A characteristic polynomial for the spin-1/2 XXZ model on a graph of six sites and eight bonds

The bonds ⟨ij⟩ are 1–2, 1–3, 2–4, 2–5, 3–4, 3–5, 4–6, 5–6. H = Σ J [SᵢˣSⱼˣ + SᵢʸSⱼʸ + Δ SᵢᶻSⱼᶻ], in the sector whose total Sᶻ is N below its maximum. Enclose the lowest eigenvalue E₀ for
  (a) N = 3; J = 8 on 1–2, 1–3, 4–6, 5–6 and 4 elsewhere; Δ = 4
  (b) N = 3; J = 4; Δ = 2
  (c) N = 3; J = 4; Δ = 4

Bounds are rounded outwards (lower ones down, upper ones up). Percentages come from the rounded numbers as printed.

(a) Turn sites 1, 4 and 5 by π about z, which reverses the sign of the transverse terms (Marshall). No off-diagonal element is positive, so by Perron–Frobenius some ground state is nonnegative and has every symmetry. Up to the site permutations (1 6)(2 4 3 5) and (2 3), and flipping all spins, the amplitudes (with their weights) are ψ₁ on ↓↓↓↑↑↑ (2), ψ₂ on ↓↓↑↓↑↑ (8), ψ₃ on ↓↓↑↑↑↓ (8), ψ₄ on ↓↑↑↓↓↑ (2). The weight w counts the configurations that share an amplitude. H is symmetric for the squared norm Σ wψ², and ⟨H⟩ = Σ wψ(Hψ)/Σ wψ². On the amplitudes, H acts as
  (Hψ)₁ = 16ψ₁ − 8ψ₂
  (Hψ)₂ = −2ψ₁ − 8ψ₃ − 2ψ₄
  (Hψ)₃ = −8ψ₂ − 20ψ₃ − 4ψ₄
  (Hψ)₄ = −8ψ₂ − 16ψ₃ − 48ψ₄
The sums of the principal minors, size by size, are 16 − 20 − 48 = −52; −16 − 320 − 768 − 64 − 16 + 896 = −288; −704 + 512 + 14336 + 2880 = 17024; 31744. So q(x) = det(x − H) = x⁴ + 52x³ − 288x² − 17024x + 31744.

Expand about a whole number just below the spectrum: q(−51 + u) = u⁴ − 152u³ + 7362u² − 112496u + 18229. The roots u are real because H is Hermitian, and positive because the signs alternate. With cₖ the coefficient of uᵏ, Σ 1/u = −c₁/c₀ and Σ 1/u² = (c₁² − 2c₀c₂)/c₀², and each sum exceeds the term of the lowest root. Σ 1/u = 112496/18229 gives E₀ ≥ −50.8380 (Newton's step), and Σ 1/u² = (112496² − 2·18229·7362)/18229² gives E₀ ≥ −51 + 18229/√12386946220 ≥ −50.8363. The quotient of the sums is a weighted mean of the roots, so E₀ ≤ −51 + 112496·18229/12386946220 ≤ −50.8344. The trial state ψ = (0, 1, 2, 12) has Hψ = (−8, −40, −96, −616) and ⟨H⟩ = (−320 − 1536 − 14784)/(8 + 32 + 288) = −2080/41 ≤ −50.7317.

Hence −50.8363 ≤ E₀ ≤ −50.8344, a gap of 0.067% of the upper bound's depth below the best unsymmetrized configuration (at −48). Numerically (uncertified) E₀ ≈ −50.83621, so the upper bound has 95% of the slack.

(b) Now
  (Hψ)₁ = −8ψ₂
  (Hψ)₂ = −2ψ₁ − 4ψ₃ − 2ψ₄
  (Hψ)₃ = −4ψ₂ − 8ψ₃ − 2ψ₄
  (Hψ)₄ = −8ψ₂ − 8ψ₃ − 16ψ₄
The minors add to −8 − 16 = −24; −16 − 16 − 16 + 112 = 64; 128 + 256 + 256 = 640; −1792. So q(x) = x⁴ + 24x³ + 64x² − 640x − 1792.

Now q(−20 + u) = u⁴ − 56u³ + 1024u² − 6400u + 4608. Σ 1/u = 25/18 gives E₀ ≥ −19.2800, and Σ 1/u² = (6400² − 2·4608·1024)/4608² gives E₀ ≥ −20 + 4608/√31522816 ≥ −19.1793. Their quotient gives E₀ ≤ −20 + 6400·4608/31522816 ≤ −19.0644. The trial state ψ = (1, 2, 3, 12) has Hψ = (−16, −38, −56, −232) and ⟨H⟩ = (−32 − 608 − 1344 − 5568)/(2 + 32 + 72 + 288) = −3776/197 ≤ −19.1675.

Hence −19.1793 ≤ E₀ ≤ −19.1675, a gap of 0.37% of the trial energy's depth below the best unsymmetrized configuration (at −16). Numerically E₀ ≈ −19.1762, so the upper bound has 74% of the slack.

(c) Now
  (Hψ)₁ = −8ψ₂
  (Hψ)₂ = −2ψ₁ − 4ψ₃ − 2ψ₄
  (Hψ)₃ = −4ψ₂ − 12ψ₃ − 2ψ₄
  (Hψ)₄ = −8ψ₂ − 8ψ₃ − 32ψ₄
The minors add to −12 − 32 = −44; −16 − 16 − 16 + 368 = 320; 192 + 512 + 576 = 1280; −5888. So q(x) = x⁴ + 44x³ + 320x² − 1280x − 5888.

Now q(−34 + u) = u⁴ − 92u³ + 2768u² − 27664u + 14512. Σ 1/u = 1729/907 gives E₀ ≥ −33.4755, and Σ 1/u² = (27664² − 2·14512·2768)/14512² gives E₀ ≥ −34 + 14512/√684958464 ≥ −33.4456. Their quotient gives E₀ ≤ −34 + 27664·14512/684958464 ≤ −33.4138. The trial state ψ = (0, 1, 1, 12) has Hψ = (−8, −28, −40, −400) and ⟨H⟩ = (−224 − 320 − 9600)/(8 + 8 + 288) = −634/19 ≤ −33.3684.

Hence −33.4456 ≤ E₀ ≤ −33.4138, a gap of 2.2% of the upper bound's depth below the best unsymmetrized configuration (at −32). Numerically E₀ ≈ −33.4452, so the upper bound has 99% of the slack.